Three charges, L = 1 with even parity, symmetric: a lower bound from the local energy, built term by term

Particles 1, 2 and 3 move with masses 1, 1 and 1 and charges −1, −1 and 2, and their centre of mass is at rest. The distances of 1 and 2 from 3 are a and b, and from each other u. Throughout, ∇² stands for Σ∇ᵢ²/mᵢ and ∇f·∇g for Σ∇ᵢf·∇ᵢg/mᵢ, summed over the moving particles. E is the lowest level with orbital angular momentum 1 and even parity whose spatial wave function is symmetric in 1 and 2. In units with ħ = 1, in which the Coulomb energy of unit charges at unit distance is 1,
  H = −∇²/2 + V, with V = −2/a − 2/b + 1/u.
A large variational calculation gives E ≈ −0.292718 (computed), and the continuum for this symmetry starts at −0.25 (the symmetry rules out s orbitals). The task is to prove a lower bound without a basis set.

Use Hylleraas's coordinates s = a + b, t = a − b and u. Let p = ab, and let c = (a² + b² − u²)/(2ab) be the cosine of the angle at 3. So V = 1/u − 2s/p, and the configurations are |t| ≤ u ≤ s. The Cartesian coordinates x₁, y₁, x₂, y₂ are measured from 3. The lowest state with angular momentum 0 about the z axis is unique and has no nodes beyond those that its symmetry forces, so it is χ times a function of s, t and u that is even in t, where χ = (x₁y₂ − y₁x₂)st. As ∇²χ = 0, ∇²(χf) = χΔf, where Δf = ∇²f + 2∇χ·∇f/χ. Then
  |∇s|² = 4 + 2c, |∇t|² = 4 − 2c, |∇u|² = 2, ∇s·∇t = 0, ∇s·∇u = s(1 − c)/u, ∇t·∇u = t(1 + c)/u, Δs = 8/s + 8s/p + 4c/s, Δt = 8/t − 8t/p − 4c/t, Δu = 12/u.

The local energy of φ = χ exp(−S) is
  W = Hφ/φ = V + ΔS/2 − |∇S|²/2.
For any state ψ of this form, integration by parts gives ⟨ψ|H − W|ψ⟩ = ∫|∇ψ − ψ∇φ/φ|²/2 ≥ 0, so E ≥ inf W (Barta's inequality). Here S must be finite inside the region. It may have cusps, but no kink across a surface, which would add a delta function to W. W is concave in the coefficients of S, so optimizing them is a convex problem with one constraint for each configuration, and only a few constraints are active. Adding a multiple of f to S changes W at the rate Δf/2 − ∇S·∇f. It can raise the best bound by at most its coefficient times the sum of these rates, weighted by the active constraints' Lagrange multipliers. Limits are for ε → 0⁺. Where W diverges, the constraint is that its leading coefficient is not negative, and the rates are those of that coefficient. The rates use the printed coefficients. Multipliers and optimized values are only computed. The multipliers add up to 1, apart from those where W diverges, and negligible ones are left out. “Proved” means that W ≥ the bound, with its denominators cleared, was verified rigorously for all configurations by Bernstein subdivision. Proved bounds are rounded down, and the gaps and their percentages come from the bounds and E as printed.

Start with S = αs + βu, for which
  W = 4α/s + (6β + 1)/u − 2α² − β² − αβs(1 − c)/u + 2(2α − 1)s/p + 2αc/s − α²c.
With β = 0 and α = 0.5, E ≥ −0.75 is proved, which leaves a gap of 0.46 to the computed E.
At the optimum, the active constraints are:
  (1) s = 2/ε, t = 1/ε, u = 1/ε (both far away, in line on the same side of 3): W → −3α² − β², multiplier 1
  (2) s = 10 + ε, t = 10, u = 10 (particle 2 at 3, in line on the same side of 3): εW → 8α − 4, multiplier 0.37

Each new term comes from a scan of simple ones, with constants sized from the variational wave function. Every candidate in turn is added, with all the coefficients roughly optimized, and one is picked by how much of the gap it closes, with a penalty for a long Δf. The other candidates shown are sampled afterwards, favouring those that gain, but leaving out any that beat it or nearly tie. Pairs of the candidates shown are tried too, though some may be skipped. A pair is kept only if it looks clearly better than those tried that include the term picked and have no tiny coefficient. The search also tries dropping a term that it added earlier, or changing any constant in it. These tries are reported only when they are adopted.

Round 1. About 110 candidates are tried for a term γf, including these:
  f = st²/(2000 + s² + t²).
  f = t⁴/s³, Δf = 40t²(2 − c)/s³ + 12t⁴(2 + c)/s⁵ − 56t⁴/(s³p).
  f = t²/(200 + t²), Δf = 12(2 − c)/(200 + t²) − 16t²/(p(200 + t²)) + 28t²(c − 2)/(200 + t²)² + 16t⁴/(p(200 + t²)²) + 16t⁴(2 − c)/(200 + t²)³.
  f = ln(10 + a) + ln(10 + b), Δf = 8/(a(10 + a)) + 2(2 + c)/(s(10 + a)) + 2(2 − c)/(t(10 + a)) − 2/(10 + a)² + 8/(b(10 + b)) + 2(2 + c)/(s(10 + b)) + 2(c − 2)/(t(10 + b)) − 2/(10 + b)².
With all the coefficients optimized again:
  f | rates at (1), (2) | weighted sum | best γ | bound
  st²/(2000 + s² + t²) | 0.36, −0.36 | 0.23 | no gain (meaning under about 1% of what is left to gain)
  t⁴/s³ | 0.56, −56 | −20 | −0.017 | −0.63
  t²/(200 + t²) | 0, −0.36 | −0.13 | no gain
  ln(10 + a) + ln(10 + b) | 0, 0.8 | 0.30 | 6.3 | −0.33
Keep ln(10 + a) + ln(10 + b), so that S = αs + βu + γ(ln(10 + a) + ln(10 + b)).
With γ = 6.3, β = 0.08 and α = 0.009, E ≥ −0.333 is proved, which leaves a gap of 0.040.
At the optimum, the active constraints are:
  (1) s = 23.1, t = 16.6, u = 18.3 (57° apart as seen from 3): multiplier 0.8
  (2) s = 1/ε + 6, t = 1/ε, u = 1/ε + 6 (particle 1 far away, in line on opposite sides of 3): W → −α² − 2αβ − αγ/13 − β² − βγ/13 − γ²/169 + 4α/3 + 49γ/507 − 2/3, multiplier 0.2
Constraint (2) lies on s = 1/ε + ℓ, t = 1/ε, u = 1/ε + ℓ for some ℓ, where
  W → 4(2α − 1)/ℓ + 8γ/(ℓ(10 + 0.5ℓ)) − (3γ² + 4γ)/(4(10 + 0.5ℓ)²) − (α + β + 0.5γ/(10 + 0.5ℓ))².

Round 2. About 100 candidates are tried for a term δf, including these:
  f = t²/(20 + s)³, Δf = 12(2 − c)/(20 + s)³ − 16t²/(p(20 + s)³) − 12t²(2 + c)/(s(20 + s)⁴) − 24st²/(p(20 + s)⁴) + 24t²(2 + c)/(20 + s)⁵.
  f = t²/(50 + s)³, Δf = 12(2 − c)/(50 + s)³ − 16t²/(p(50 + s)³) − 12t²(2 + c)/(s(50 + s)⁴) − 24st²/(p(50 + s)⁴) + 24t²(2 + c)/(50 + s)⁵.
  f = st²/(500 + s² + t²).
  f = u/(10 + s)², Δf = 12/(u(10 + s)²) + 4s(c − 1)/(u(10 + s)³) − 8u(2 + c)/(s(10 + s)³) − 16su/(p(10 + s)³) + 12u(2 + c)/(10 + s)⁴.
  f = t⁴/s³.
  f = u³/(10 + s)³, Δf = 48u/(10 + s)³ + 18su(c − 1)/(10 + s)⁴ − 12u³(2 + c)/(s(10 + s)⁴) − 24su³/(p(10 + s)⁴) + 24u³(2 + c)/(10 + s)⁵.
With all the coefficients optimized again:
  f | rates at (1), (2) | weighted sum | best δ | bound
  t²/(20 + s)³ | −0.00010, 0 | −0.00008 | −67 | −0.328
  t²/(50 + s)³ | −0.000032, 0 | −0.000026 | −520 | −0.323
  st²/(500 + s² + t²) | −0.29, 0.060 | −0.22 | −0.16 | −0.308
  u/(10 + s)² | 0.00052, 0 | 0.00042 | 20 | −0.327
  t⁴/s³ | 0.031, −1.5 | −0.28 | no gain
  u³/(10 + s)³ | 0.013, 0 | 0.010 | 0.64 | −0.328
Keep st²/(500 + s² + t²), so that S = αs + βu + γ(ln(10 + a) + ln(10 + b)) + δst²/(500 + s² + t²).
With δ = −0.16, γ = 3.3, β = 0.06 and α = 0.17, E ≥ −0.3079 is proved, which leaves a gap of 0.015.
At the optimum, the active constraints are:
  (1) s = 17.2, t = 8.8, u = 13.9 (93° apart as seen from 3): multiplier 0.81
  (2) s = 59.2, t = 52, u = 52 (in line on the same side of 3): multiplier 0.19
  (3) s = ε + ε², t = ε, u = ε (both at 3, in line on the same side of 3): ε²W → 8α + 4γ/5 − 4, multiplier 0.0092

Round 3. About 100 candidates are tried for a term ηf, including these:
  f = ln(500 + t²), Δf = 12(2 − c)/(500 + t²) − 16t²/(p(500 + t²)) + 8t²(c − 2)/(500 + t²)².
  f = st²/(2000 + s² + t²).
  f = ln(100 + u²), Δf = 28/(100 + u²) − 8u²/(100 + u²)².
  f = u²/(20 + u), Δf = 28/(20 + u) − 20u/(20 + u)² + 4u²/(20 + u)³.
  f = t²/(500 + t²), Δf = 12(2 − c)/(500 + t²) − 16t²/(p(500 + t²)) + 28t²(c − 2)/(500 + t²)² + 16t⁴/(p(500 + t²)²) + 16t⁴(2 − c)/(500 + t²)³.
  f = t²/(s + u), Δf = 4(3s³u − 5s²t² − 27st²u + 6su³ + t⁴ + 2t²u²)/(su(s + u)(s² − t²)).
With all the coefficients optimized again:
  f | rates at (1), (2), (3) | weighted sum | best η | bound
  ln(500 + t²) | 0.011, −0.025, 0 | 0.0042 | 1.5 | −0.3053
  st²/(2000 + s² + t²) | 0.046, −0.43, 0 | −0.044 | −0.027 | −0.3070
  ln(100 + u²) | −0.011, 0.013, 0 | −0.0064 | −0.57 | −0.3055
  u²/(20 + u) | −0.042, 0.34, 0 | 0.031 | 0.17 | −0.3038
  t²/(500 + t²) | 0.0076, −0.0040, 0 | 0.0054 | 0.27 | −0.3069
  t²/(s + u) | 0.25, −0.63, −10 | −0.0092 | no gain
Keep u²/(20 + u), so that S = αs + βu + γ(ln(10 + a) + ln(10 + b)) + δst²/(500 + s² + t²) + ηu²/(20 + u).
With η = 0.17, δ = −0.17, γ = 3.2, β = −0.063 and α = 0.18, E ≥ −0.304 is proved, which leaves a gap of 0.011.
At the optimum, the active constraints are:
  (1) s = 19.3, t = 11, u = 14.7 (76° apart as seen from 3): multiplier 0.93
  (2) s = 1/ε + 7, t = 1/ε, u = 1/ε + 7 (particle 1 far away, in line on opposite sides of 3): multiplier 0.07
  (3) s = ε + ε², t = ε, u = ε (both at 3, in line on the same side of 3): ε²W → 8α + 4γ/5 − 4, multiplier 0.018

Round 4. About 100 candidates are tried for a term ζf, including these:
  f = u³/s², Δf = 12u(3 + c)/s² + 4u³(2 + c)/s⁴ − 16u³/(s²p).
  f = u²/(200 + s²), Δf = 28/(200 + s²) + 8s²(c − 1)/(200 + s²)² − 12u²(2 + c)/(200 + s²)² − 16s²u²/(p(200 + s²)²) + 16s²u²(2 + c)/(200 + s²)³.
  f = u², Δf = 28. It makes ε²W → −4ζ² at s = 1/ε, t = 0, u = 1/ε, so ζ = 0.
  f = u²/(10 + s)², Δf = 28/(10 + s)² + 8s(c − 1)/(10 + s)³ − 8u²(2 + c)/(s(10 + s)³) − 16su²/(p(10 + s)³) + 12u²(2 + c)/(10 + s)⁴.
With all the coefficients optimized again:
  f | rates at (1), (2), (3) | weighted sum | best ζ | bound
  u³/s² | 0.62, −3.1, −16 | 0.072 | 0.0075 | −0.3032
  u²/(200 + s²) | 0.012, 0, 0 | 0.011 | 0.28 | −0.3011
  u²/(10 + s)² | 0.0090, 0, 0 | 0.0084 | 0.44 | −0.3008
Keep u²/(10 + s)², so that S = αs + βu + γ(ln(10 + a) + ln(10 + b)) + δst²/(500 + s² + t²) + ηu²/(20 + u) + ζu²/(10 + s)².
With ζ = 0.4, η = 0.2, δ = −0.17, γ = 3.1, β = −0.096 and α = 0.191, E ≥ −0.3011 is proved, which leaves a gap of 0.0084.
At the optimum, the active constraints are:
  (1) s = 18.9, t = 9.5, u = 16.5 (111° apart as seen from 3): multiplier 0.64
  (2) s = 17, t = 11.1, u = 11.1 (in line on the same side of 3): multiplier 0.24
  (3) s = 1/ε + 7.3, t = 1/ε, u = 1/ε (particle 1 far away, in line on the same side of 3): multiplier 0.09
  (4) s = 211.4, t = 204, u = 208.2 (97° apart as seen from 3): multiplier 0.03
  (5) s = 2 + ε, t = 2, u = 2 (particle 2 at 3, in line on the same side of 3): εW → 8α + 4γ/5 − 8δ/127 − ζ/27 − 4, multiplier 0.0067
Constraint (3) lies on s = 1/ε + ℓ, t = 1/ε, u = 1/ε for some ℓ, where
  W → 4(2α − δ − 1)/ℓ + 8γ/(ℓ(10 + 0.5ℓ)) − γ/(10 + 0.5ℓ)² − 3(α + 0.5γ/(10 + 0.5ℓ))² − (β + 0.5δ + η − 0.5γ/(10 + 0.5ℓ))².

Round 5. About 80 candidates are tried for a term κf, including these:
  f = ln(500 + t²).
  f = u³/(20 + s)³, Δf = 48u/(20 + s)³ + 18su(c − 1)/(20 + s)⁴ − 12u³(2 + c)/(s(20 + s)⁴) − 24su³/(p(20 + s)⁴) + 24u³(2 + c)/(20 + s)⁵.
  f = t²/(50 + s)³.
  f = st²/(2000 + s² + t²).
With all the coefficients optimized again:
  f | rates at (1), (2), (3), (4), (5) | weighted sum | best κ | bound
  ln(500 + t²) | 0.018, −0.024, 0, −0.0031, −0.063 | 0.0052 | 0.71 | −0.2996
  u³/(20 + s)³ | −0.0031, 0.0076, 0, −0.0021, −0.00082 | −0.00023 | no gain
  t²/(50 + s)³ | 0.000037, −0.000040, 0, −0.0000016, −0.00024 | 0.000012 | 140 | −0.2997
  st²/(2000 + s² + t²) | 0.083, −0.11, −0.45, −0.17, −0.016 | −0.019 | −0.053 | −0.3004
Keep ln(500 + t²), so that S = αs + βu + γ(ln(10 + a) + ln(10 + b)) + δst²/(500 + s² + t²) + ηu²/(20 + u) + ζu²/(10 + s)² + κ ln(500 + t²).
With κ = 0.7, ζ = 0.7, η = 0.19, δ = −0.22, γ = 3.14, β = −0.093 and α = 0.2002, E ≥ −0.2998 is proved, which leaves a gap of 0.0071.
At the optimum, the active constraints are:
  (1) s = 20.5, t = 11, u = 16.7 (93° apart as seen from 3): multiplier 0.54
  (2) s = 20, t = 13, u = 13 (in line on the same side of 3): multiplier 0.29
  (3) s = 19, t = 11, u = 19 (in line on opposite sides of 3): multiplier 0.16
  (4) s = 239, t = 230, u = 239 (in line on opposite sides of 3): multiplier 0.01
  (5) s = 6 + ε, t = 6, u = 6 (particle 2 at 3, in line on the same side of 3): εW → 8α + 4γ/5 − 72δ/143 − 9ζ/64 − 12κ/67 − 4, multiplier 0.016

Round 6. About 45 candidates are tried for a term νf, including these:
  f = ln(200 + s² + t²), Δf = 8(2800 + 11s² + 11t² + 2u²)/(200 + s² + t²)².
  f = ln(500 + s² + t²), Δf = 8(7000 + 11s² + 11t² + 2u²)/(500 + s² + t²)².
  f = t²/(s + u).
  f = t²/(10 + s)², Δf = 12(2 − c)/(10 + s)² − 16t²/(p(10 + s)²) − 8t²(2 + c)/(s(10 + s)³) − 16st²/(p(10 + s)³) + 12t²(2 + c)/(10 + s)⁴.
With all the coefficients optimized again:
  f | rates at (1), (2), (3), (4), (5) | weighted sum | best ν | bound
  ln(200 + s² + t²) | −0.00040, −0.043, 0.049, 0.0021, 0 | −0.0048 | −0.090 | −0.2993
  ln(500 + s² + t²) | 0.0013, −0.029, 0.035, 0.0021, 0 | −0.0021 | −0.15 | −0.2994
  t²/(s + u) | 0.25, −0.45, 0.44, 0.58, −10 | −0.079 | −0.021 | −0.2986
  t²/(10 + s)² | 0.0115, −0.00559, 0.0148, 0.00266, −0.516 | −0.0013 | −0.18 | −0.2994
Keep t²/(s + u), so that S = αs + βu + γ(ln(10 + a) + ln(10 + b)) + δst²/(500 + s² + t²) + ηu²/(20 + u) + ζu²/(10 + s)² + κ ln(500 + t²) + νt²/(s + u).
With ν = −0.02, κ = 0.6, ζ = 0.54, η = 0.2, δ = −0.206, γ = 2.73, β = −0.106 and α = 0.2126, E ≥ −0.2988 is proved, which leaves a gap of 0.0061.
At the optimum, the active constraints are:
  (1) s = 19.4, t = 10.9, u = 14.6 (74° apart as seen from 3): multiplier 0.54
  (2) s = 15.8, t = 9.6, u = 15.8 (in line on opposite sides of 3): multiplier 0.18
  (3) s = 57.5, t = 47.1, u = 50.3 (65° apart as seen from 3): multiplier 0.15
  (4) s = 18.7, t = 11.6, u = 11.6 (in line on the same side of 3): multiplier 0.1
  (5) s = 510, t = 500, u = 510 (in line on opposite sides of 3): multiplier 0.03
  (6) s = 5 + ε, t = 5, u = 5 (particle 2 at 3, in line on the same side of 3): εW → 8α + 4γ/5 − 4δ/11 − 16ζ/135 − 16κ/105 − 10ν − 4, multiplier 0.011

Round 7. About 12 candidates are tried for a term τf, including these:
  f = ln(10 + s), Δf = 4(2 + c)/(s(10 + s)) + 8s/(p(10 + s)) − 2(2 + c)/(10 + s)².
  f = s², Δf = 24 + 16s²/p + 12c. It makes ε²W → −12τ² at s = 1/ε + 10, t = 0, u = 10, so τ = 0.
  f = ln(500 + s² + t²).
  f = u/(10 + s)².
With all the coefficients optimized again:
  f | rates at (1), (2), (3), (4), (5), (6) | weighted sum | best τ | bound
  ln(10 + s) | −0.0092, 0.034, −0.011, −0.018, −0.000025, 0.53 | 0.0035 | 1.0 | −0.2969
  ln(500 + s² + t²) | −0.00424, 0.0466, −0.0164, −0.0251, 0.000925, 0 | 0.0012 | 0.12 | −0.2985
  u/(10 + s)² | 0.00050, −0.0024, 0.00026, 0.0016, −0.0000029, −0.024 | −0.00023 | −7.7 | −0.2976
Keep ln(10 + s), so that S = αs + βu + γ(ln(10 + a) + ln(10 + b)) + δst²/(500 + s² + t²) + ηu²/(20 + u) + ζu²/(10 + s)² + κ ln(500 + t²) + νt²/(s + u) + τ ln(10 + s).
With τ = 1, ν = −0.04, κ = 0.4, ζ = 0.5, η = 0.22, δ = −0.19, γ = 1.67, β = −0.1194 and α = 0.2345, E ≥ −0.2972 is proved, which leaves a gap of 0.0045.

In all, S = 0.2345s − 0.1194u + 1.67(ln(10 + a) + ln(10 + b)) − 0.19st²/(500 + s² + t²) + 0.22u²/(20 + u) + 0.5u²/(10 + s)² + 0.4 ln(500 + t²) − 0.04t²/(s + u) + ln(10 + s)
gives E ≥ −0.2972. The gap is 0.98% of the first one, and 10% of the binding energy. Optimized, all the terms give −0.2969, and leaving out one that was added earlier would give:
  without ln(10 + a) + ln(10 + b): −0.2996
  without st²/(500 + s² + t²): −0.3090
  without u²/(20 + u): −0.3022
  without u²/(10 + s)²: −0.2980
  without ln(500 + t²): −0.2992
  without t²/(s + u): −0.2993